Zero-energy scattering off a soft barrier

(a) In three dimensions H = −∇² + V (ħ²/2m = 1), with V = 2r for r < 1 and V = 0 beyond. The regular zero-energy solution with ℓ = 2 has the radial part r²(1 − a/r⁵) outside. Enclose a.
(b) As in (a), with V = 2r³ in place of 2r.
(c) As in (a), with V = 2r⁴ in place of 2r.

Bounds are rounded outwards (lower ones down, upper ones up). Gaps and percentages come from the rounded numbers as printed.

(a) Write that part as r²f. Then f + Kf = 1, where K takes each rⁿ in Vf to ((n + 7)/5 − rⁿ⁺²)/((n + 2)(n + 7)). K is positive for the product (f, g) = (1/5)∫Vfg r⁶dr, and a = (1, (1 + K)⁻¹1). The Born terms are mₖ = (1, Kᵏ1).

m₀ = (1, 1) = 1/20. As K ≥ 0, a ≤ 1/20 = 0.05.

K1 = 2/15 − r³/12, so m₁ = (1, K1) = 1/150 − 1/330 = 1/275. Schwinger's a ≥ 2(1, g) − (g, (1 + K)g) with constant g gives a ≥ m₀²/(m₀ + m₁) = (1/20)²/(59/1100) = 11/236 > 0.046610169.

m₂ = (K1, K1) = 1/1125 − 2/2475 + 1/5040 = 43/154000. The same step on m₀ − a = (1, K(1 + K)⁻¹1) gives a ≤ m₀ − m₁²/(m₁ + m₂) = 1/20 − (1/275)²/(603/154000) = 1237/26532 < 0.046622946.

K²1 = 11/900 − r³/90 + r⁶/396, so m₃ = (K1, K²1) = 11/135000 − 1/11000 + 1/27720 − 1/201960 = 71/3272500. With g spanned by 1 and K1, the matrix of 1 + K is M = [[59/1100, 603/154000], [603/154000, 3939/13090000]], and b = (m₀, m₁) gives a ≥ b·M⁻¹b = 11/236 + (−1/72688)²/(237/15727040) = 1337/28677 > 0.046622729.

So 0.046622729 ≤ a ≤ 0.046622946, a gap of 0.00047% of a itself. Numerically (uncertified) a ≈ 0.0466227296. On the same scale the lower bounds 0.046610169 and 0.046622729 miss it by 0.027% and under 0.0001%, and the upper bounds 0.050000000 and 0.046622946 by 7.2% and 0.00046%. The partial sums of the Born series Σ(−1)ᵏmₖ are 0.0500, 0.0464, 0.0466 and 0.0466.

(b) m₀ = (1, 1) = 1/25. As K ≥ 0, a ≤ 1/25 = 0.04.

K1 = 2/25 − r⁵/25, so m₁ = (1, K1) = 2/625 − 2/1875 = 4/1875. Schwinger's a ≥ 2(1, g) − (g, (1 + K)g) with constant g gives a ≥ m₀²/(m₀ + m₁) = (1/25)²/(79/1875) = 3/79 > 0.0379746.

m₂ = (K1, K1) = 4/15625 − 8/46875 + 1/31250 = 11/93750. The same step on m₀ − a = (1, K(1 + K)⁻¹1) gives a ≤ m₀ − m₁²/(m₁ + m₂) = 1/25 − (4/1875)²/(211/93750) = 601/15825 < 0.0379779.

So 0.0379746 ≤ a ≤ 0.0379779, a gap of 0.0087% of a itself. Numerically (uncertified) a ≈ 0.03797785. On the same scale the lower bound misses it by 0.0086%, and the upper bounds 0.0400000 and 0.0379779 by 5.3% and under 0.001%. The partial sums of the Born series Σ(−1)ᵏmₖ are 0.0400, 0.0379 and 0.0380.

(c) m₀ = (1, 1) = 2/55. As K ≥ 0, a ≤ 2/55 < 0.03636364.

K1 = 1/15 − r⁶/33, so m₁ = (1, K1) = 2/825 − 2/2805 = 8/4675. Schwinger's a ≥ 2(1, g) − (g, (1 + K)g) with constant g gives a ≥ m₀²/(m₀ + m₁) = (2/55)²/(178/4675) = 34/979 > 0.03472931.

m₂ = (K1, K1) = 2/12375 − 4/42075 + 2/125235 = 488/5913875. The same step on m₀ − a = (1, K(1 + K)⁻¹1) gives a ≤ m₀ − m₁²/(m₁ + m₂) = 2/55 − (8/4675)²/(624/347875) = 4306/123981 < 0.03473113.

So 0.03472931 ≤ a ≤ 0.03473113, a gap of 0.0052% of a itself. Numerically (uncertified) a ≈ 0.034731116. On the same scale the lower bound misses it by 0.0052%, and the upper bounds 0.03636364 and 0.03473113 by 4.7% and under 0.001%. The partial sums of the Born series Σ(−1)ᵏmₖ are 0.0364, 0.0347 and 0.0347.